Lehmann's and Ritz's bounds from two functions for a three-term power-law potential in three dimensions

(a) A particle in three dimensions has H = −∇² + V with V = r²/20 − 6/r + 10/r² (ħ²/2m = 1). E₀ < E₁ < … are its levels with angular momentum ℓ = 1. Enclose E₀ and E₁ with 2 × 2 matrices.
(b) As in (a), with V = r²/5 − 6/r + 10/r².

Bounds, including those on roots, are rounded outwards (lower ones down, upper ones up). Percentage gaps come from the rounded numbers as printed.

(a) Writing ψ = rYf(r), with Y a spherical harmonic, makes f a radial function in 5 dimensions, with ∇²f = f″ + 4f′/r and weight r⁴.

The isotonic potential V₀ = 121r²/2500 + 34/(25r²) has levels eₙ = (11/50)(4n + 29/5). Since
  r²(V − V₀ + 21/20) = r⁴/625 + 21r²/20 − 6r + 216/25 = (25/24)(r − 72/25)² + r⁴/625 + r²/120 ≥ 0
min–max gives E₂ ≥ 759/250 − 21/20 = 993/500 > 39/20.

Put K = H − 39/20, and take χ₁ = φ = r³ e^(−3r/2) and χ₂ = rφ. Then Kχ₁ = (r²/20 − 21/5 + 9/r − 8/r²)φ and Kχ₂ = (r³/20 − 21r/5 + 12 − 18/r)φ. Averaging over the normalized φ², ⟨rⁿ⁺¹⟩/⟨rⁿ⟩ = (n + 11)/3, so ⟨1/r⁴⟩ = 9/560, ⟨1/r³⟩ = 3/80, ⟨1/r²⟩ = 1/10, ⟨1/r⟩ = 3/10, ⟨r⟩ = 11/3, ⟨r²⟩ = 44/3, ⟨r³⟩ = 572/9, ⟨r⁴⟩ = 8008/27, ⟨r⁵⟩ = 40040/27 and ⟨r⁶⟩ = 640640/81. Then
  A₁₁ = (χ₁, Kχ₁) = ⟨r²/20 − 21/5 + 9/r − 8/r²⟩ = 11/15 − 21/5 + 27/10 − 4/5 = −47/30
  A₁₂ = (χ₁, Kχ₂) = ⟨r³/20 − 21r/5 + 12 − 18/r⟩ = 143/45 − 77/5 + 12 − 27/5 = −253/45
  A₂₂ = (χ₂, Kχ₂) = ⟨r⁴/20 − 21r²/5 + 12r − 18⟩ = 2002/135 − 308/5 + 44 − 18 = −2804/135
  B₁₁ = (Kχ₁, Kχ₁) = ⟨r⁴/400 − 21r²/50 + 9r/10 + 421/25 − 378/(5r) + 741/(5r²) − 144/r³ + 64/r⁴⟩ = 1001/1350 − 154/25 + 33/10 + 421/25 − 567/25 + 741/50 − 27/5 + 36/35 = 23531/9450
  B₁₂ = (Kχ₁, Kχ₂) = ⟨r⁵/400 − 21r³/50 + 21r²/20 + 817r/50 − 441/5 + 1086/(5r) − 258/r² + 144/r³⟩ = 1001/270 − 2002/75 + 77/5 + 8987/150 − 441/5 + 1629/25 − 129/5 + 27/5 = 5999/675
  B₂₂ = (Kχ₂, Kχ₂) = ⟨r⁶/400 − 21r⁴/50 + 6r³/5 + 396r²/25 − 504r/5 + 1476/5 − 432/r + 324/r²⟩ = 8008/405 − 28028/225 + 1144/15 + 5808/25 − 1848/5 + 1476/5 − 648/5 + 162/5 = 65186/2025
and the overlaps are S = [[1, 11/3], [11/3, 44/3]]. A is negative definite, with determinant 377/405.

Write E = 39/20 − s. Ritz's det(A + sS) = 0 is 495s² − 1020s + 377 = 0, with roots of at least 1.5779 and 0.4826. Lehmann's det(B + sA) = 0 is 8906625s² − 21215685s + 11197862 = 0, with roots of at most 1.5926 and 0.7895. The latter is Ritz's method for 1/K on the vectors Kχ, and gives lower bounds on E₀ and E₁, since K has no third negative level.

So 0.3574 ≤ E₀ ≤ 0.3721 and 1.1605 ≤ E₁ ≤ 1.4674, gaps of 1.4% and 30% of the numerical spacing. The uncertified numerical values are 0.36357 and 1.39930.

(b) The isotonic potential V₀ = 49r²/256 + 45/(16r²) has levels eₙ = (7/16)(4n + 13/2). Since
  r²(V − V₀ + 13/10) = 11r⁴/1280 + 13r²/10 − 6r + 115/16 = (144/115)(r − 115/48)² + 11r⁴/1280 + 11r²/230 ≥ 0
min–max gives E₂ ≥ 203/32 − 13/10 = 807/160 > 5.

Put K = H − 5, and take χ₁ = φ = r³ e^(−2r) and χ₂ = rφ. Then Kχ₁ = (r²/5 − 9 + 14/r − 8/r²)φ and Kχ₂ = (r³/5 − 9r + 18 − 18/r)φ. Averaging over the normalized φ², ⟨rⁿ⁺¹⟩/⟨rⁿ⟩ = (n + 11)/4, so ⟨1/r⁴⟩ = 16/315, ⟨1/r³⟩ = 4/45, ⟨1/r²⟩ = 8/45, ⟨1/r⟩ = 2/5, ⟨r⟩ = 11/4, ⟨r²⟩ = 33/4, ⟨r³⟩ = 429/16, ⟨r⁴⟩ = 3003/32, ⟨r⁵⟩ = 45045/128 and ⟨r⁶⟩ = 45045/32. Then
  A₁₁ = (χ₁, Kχ₁) = ⟨r²/5 − 9 + 14/r − 8/r²⟩ = 33/20 − 9 + 28/5 − 64/45 = −571/180
  A₁₂ = (χ₁, Kχ₂) = ⟨r³/5 − 9r + 18 − 18/r⟩ = 429/80 − 99/4 + 18 − 36/5 = −687/80
  A₂₂ = (χ₂, Kχ₂) = ⟨r⁴/5 − 9r² + 18r − 18⟩ = 3003/160 − 297/4 + 99/2 − 18 = −3837/160
  B₁₁ = (Kχ₁, Kχ₁) = ⟨r⁴/25 − 18r²/5 + 28r/5 + 389/5 − 252/r + 340/r² − 224/r³ + 64/r⁴⟩ = 3003/800 − 297/10 + 77/5 + 389/5 − 504/5 + 544/9 − 896/45 + 1024/315 = 515989/50400
  B₁₂ = (Kχ₁, Kχ₂) = ⟨r⁵/25 − 18r³/5 + 32r²/5 + 379r/5 − 288 + 486/r − 396/r² + 144/r³⟩ = 9009/640 − 3861/40 + 264/5 + 4169/20 − 288 + 972/5 − 352/5 + 64/5 = 3533/128
  B₂₂ = (Kχ₂, Kχ₂) = ⟨r⁶/25 − 18r⁴/5 + 36r³/5 + 369r²/5 − 324r + 648 − 648/r + 324/r²⟩ = 9009/160 − 27027/80 + 3861/20 + 12177/20 − 891 + 648 − 1296/5 + 288/5 = 12123/160
and the overlaps are S = [[1, 11/4], [11/4, 33/4]]. A is negative definite, with determinant 44711/19200.

Write E = 5 − s. Ritz's det(A + sS) = 0 is 13200s² − 56080s + 44711 = 0, with roots of at least 3.185 and 1.063. Lehmann's det(B + sA) = 0 is 100152640s² − 508163776s + 596301159 = 0, with roots of at most 3.232 and 1.843.

So 1.768 ≤ E₀ ≤ 1.815 and 3.157 ≤ E₁ ≤ 3.937, gaps of 2.4% and 40% of the numerical spacing. The uncertified numerical values are 1.7810 and 3.7379.